Lower bounds from smaller clusters, for ⁷Li p̄ p̄ K⁻

Four point charges move in continuous three-dimensional space, with H = Σ pᵢ²/2mᵢ + Σᵢ<ⱼ qᵢqⱼ/rᵢⱼ and ħ = 1. Particles 1 to 4 are ⁷Li, p̄, p̄, K⁻, with charges +3, −1, −1, −1 and masses 61.84, 8.88, 8.88, 4.672 in muon masses, so that energies are in muonic hartree. Only Coulomb forces act, and nothing decays. E is the bottom of the spectrum, at zero total momentum, with identical particles symmetric in space. Labels such as 12 name groups of particles. Bound E by splitting H.

Bounds are rounded outwards (lower ones down, upper ones up), with each ν in the sums over pairs rounded down. Gaps, and percentages of them, come from the printed numbers.

If H is split into pieces, E is at least the sum of their ground energies. An attraction −g/r with kinetic energy νk²/2, where the momentum k is conjugate to the separation, has the ground energy −g²/(2ν). An isolated pair has ν = 1/mᵢ + 1/mⱼ:
attracting pairs | g | ν | energy alone
12, 13 | 3 | 1/61.84 + 1/8.88 | −34.94
14 | 3 | 1/61.84 + 1/4.672 | −19.55

Drop the repulsions (23, 24, 34) and divide each particle's kinetic energy equally among its attractions. Rounded down, the pairs get ν₁₂ = ν₁₃ = 0.1180; ν₁₄ = 0.2194, so E ≥ −½[2 × 9/0.1180 + 9/0.2194] ≥ −96.79. Better, particle 1 gives 0.5 to 12 and 0.5 to 13. Then ν₁₂ = ν₁₃ = 0.1206; ν₁₄ = 0.2140, and E ≥ −½[2 × 9/0.1206 + 9/0.2140] ≥ −95.66.

At zero total momentum p₁ can be eliminated, and any combination Σcₙpₙ with cⱼ − cᵢ = 1 (and c₁ = 0) is conjugate to the separation of i and j. A semidefinite program picks
k₁₂ = p₂ + 0.06p₃ + 0.08p₄, ν₁₂ = 0.1274
k₁₃ = 0.06p₂ + p₃ + 0.08p₄, ν₁₃ = 0.1274
k₁₄ = 0.02p₂ + 0.02p₃ + p₄, ν₁₄ = 0.227
To three decimals, Σνk² is 0.128p₂² + 0.128p₃² + 0.229p₄² + 0.031p₂·p₃ + 0.031p₂·p₄ + 0.031p₃·p₄, and twice the kinetic energy is 0.129p₂² + 0.129p₃² + 0.23p₄² + 0.032p₂·p₃ + 0.032p₂·p₄ + 0.032p₃·p₄. Unrounded, the latter minus the former is positive semidefinite. So E ≥ −½[2 × 9/0.1274 + 9/0.227] ≥ −90.47.

A triple can also keep part of a repulsion. Each takes a positive part of the kinetic form, which fixes its three ν (rounded here, with their shares of the isolated values; the rest of each is spent in triples that lack that pair). Its energy is at least inf (hφ)/φ for its Hamiltonian h and any φ > 0 (Barta). Here log φ is a polynomial of 255 terms in compactified distances, and Bernstein expansions verify the infimum. With optimized shares:
123: potential −2.04/r₁₂ − 2.04/r₁₃ + 1/r₂₃, with ν₁₂ = 0.08535 (66%), ν₁₃ = 0.08535 (66%), ν₂₃ = 0.13914 (62%). Its pair 12 alone would have −24.38, and the triple is above −35.527.
124 (and likewise 134): potential −0.96/r₁₂ − 1.5/r₁₄ + 1/r₂₄, with ν₁₂ = 0.04343 (34%), ν₁₄ = 0.11510 (50%), ν₂₄ = 0.12752 (39%). Its pair 12 alone would have −10.61, and the triple is above −12.362.
So E ≥ −35.527 − 2 × 12.362 ≥ −60.26.

From above, 200 correlated Gaussians give E ≤ −59.70, in ball arithmetic. Relative to that energy:
pieces | E ≥ | gap | seconds
pairs, equal shares | −96.79 | 62% | –
pairs, tuned shares | −95.66 | 60% | –
pairs, mixed momenta | −90.47 | 52% | 0.02
triples | −60.26 | 0.94% | 35
Thus −60.26 ≤ E ≤ −59.70, from the row for triples. Triples close 98% of the gap that pairs leave.

The rest is uncertified. The triples' own trial energies add up to −60.09, so up to about 30% of their gap comes from bounding them, and the rest from the splitting. With the repulsions dropped, the best triples would give about −89.9. In the Gaussian state the repulsion is 12.0 (23) and 11.6 (24, 34), or 77% of the pairs' gap of 30.77. Each triple's mean in that state exceeds its bound. The last column is the loss, relative to |E|, of the best splitting without that triple and its copies.
triple | mean | excess, over all copies | loss without it
123 | −35.353 | 0.174 | 22%
124 (×2) | −12.178 | 0.368 | 27%

The relaxations' optimal ⟨1/r⟩, beside the Gaussian state's:
pairs | coupling | pairs' optimum | triples' optimum | Gaussians
12, 13 | −3 | 23.5 | 20 | 20.4
14 | −3 | 13.2 | 7.2 | 6.98
23 | +1 | dropped | 12 | 12.0
24, 34 | +1 | dropped | 5.7 | 5.81